Spectral gap of a quantum tree with 13 vertices and twelve wires

The wires are FH of length 1; AB, AD, DE, HI, HL, IM of length 2; AC, DF, DG, FK, IJ of length 4. The Hamiltonian is −d²/dx², with ψ continuous and outgoing slopes that add up to zero at each vertex, so λ₁ = 0. Bound the gap λ₂. Does an extra wire raise it or lower it?

Bounds are rounded outwards (lower ones down, upper ones up). Percentages and ratios come from the printed bounds.

Cutting any wire disconnects the graph, so rearrangement compares it only with an interval of the same length 33 (Nicaise): λ₂ ≥ π²/1089 ≥ 0.00906.

From above, take ψ linear on each wire, with A = −9, B = −9, C = −10, D = −6, E = −6, F = 4, G = −7, H = 6, I = 9, J = 11, K = 5, L = 6, M = 10.

wire | ℓ | ∫ψ′² | ∫ψ | ∫ψ²
AB | 2 | 0 | −18 | 162
AC | 4 | 1/4 | −38 | 1084/3
AD | 2 | 9/2 | −15 | 114
DE | 2 | 0 | −12 | 72
DF | 4 | 25 | −4 | 112/3
DG | 4 | 1/4 | −26 | 508/3
FH | 1 | 4 | 5 | 76/3
FK | 4 | 1/4 | 18 | 244/3
HI | 2 | 9/2 | 15 | 114
HL | 2 | 0 | 12 | 72
IJ | 4 | 1 | 40 | 1204/3
IM | 2 | 1/2 | 19 | 542/3
all | 33 | 161/4 | −4 | 5372/3

With its mean removed, λ₂ ≤ (161/4)/(5372/3 − (−4)²/33) = 1771/78768 ≤ 0.02249.

On all such functions, ∫ψ′² − 0.021∫ψ² has the diagonal (1.194, 0.486, 0.222, 1.416, 0.486, 1.437, 0.222, 1.965, 1.194, 0.222, 0.222, 0.486, 0.486) and the off-diagonals −1.0035 for ℓ = 1, −0.507 for ℓ = 2 and −0.264 for ℓ = 4. Of its pivots 1.19, 0.271, 0.117, 0.684, 0.110, 0.988, −0.432, 1.43, 1.01, 0.153, 0.167, 0.236, 0.023, one is negative, so these functions' gap exceeds 0.021. The rest of a general ψ vanishes at the vertices, adds its energy without a cross term, and costs at least π²/16. By Cauchy–Schwarz, 1/λ₂ ≤ 1/0.021 + 16/π², so λ₂ ≥ 0.02030. Dividing the wires into equal elements, the same two arguments give:

length | nodes | lower | upper | width/upper | time
1 | 34 | 0.021767 | 0.021817 | 0.23% | 2 ms
1/2 | 67 | 0.021774 | 0.021787 | 0.060% | 3 ms
1/4 | 133 | 0.0217759 | 0.0217790 | 0.014% | 10 ms
1/8 | 265 | 0.02177631 | 0.02177710 | 0.0036% | 50 ms

On a wire of length ℓ, a solution of energy k² is fixed by its end values, which allows an exact count. The number of levels below k² is Σ⌊kℓ/π⌋ plus the number of negative Gaussian pivots of the vertex matrix with diagonal Σ cot kℓ and off-diagonals −1/sin kℓ.

Here every kℓ is below π, so only the pivots count.

k | pivots, A to M | count
0.14756 | 8.07, 1.83, 0.772, 4.46, 0.639, 5.99, −4.56, 9.52, 6.83, 1.02, 1.09, 1.52, 0.00034 | 1
0.14757 | 8.07, 1.82, 0.772, 4.46, 0.639, 5.98, −4.56, 9.51, 6.83, 1.02, 1.09, 1.52, −6.1×10⁻⁵ | 2

The count alone gives 0.0217739 ≤ λ₂ ≤ 0.0217770, and its lower bound is 2.4 times the first one. The elements' best lower bound is sharper, so in all 0.02177631 ≤ λ₂ ≤ 0.0217770.

An extra wire adds both a connection and some length. The same count is repeated for four of the 78 pairs of vertices, starting where the trial ψ differs most.

added | ℓ | trial ψ at its vertices | new λ₂ ≥ | new λ₂ ≤ | change of midpoint
CJ | 1 | −10, 11 | 0.048288 | 0.048289 | +122%
CJ | 3 | −10, 11 | 0.044132 | 0.044133 | +103%
CJ | 8 | −10, 11 | 0.035887 | 0.035888 | +65%
CK | 1 | −10, 5 | 0.031554 | 0.031555 | +45%
CK | 3 | −10, 5 | 0.029930 | 0.029931 | +37%
CK | 8 | −10, 5 | 0.026361 | 0.026362 | +21%
JK | 1 | 11, 5 | 0.022324 | 0.022325 | +2.5%
JK | 3 | 11, 5 | 0.020704 | 0.020706 | −4.9%
JK | 8 | 11, 5 | 0.017461 | 0.017462 | −20%
AC | 1 | −9, −10 | 0.021182 | 0.021183 | −2.7%
AC | 3 | −9, −10 | 0.019444 | 0.019445 | −11%
AC | 8 | −9, −10 | 0.016028 | 0.016029 | −26%

Among these, the largest rise is 122%, for CJ of length 1, and the largest fall is 26%, for AC of length 8.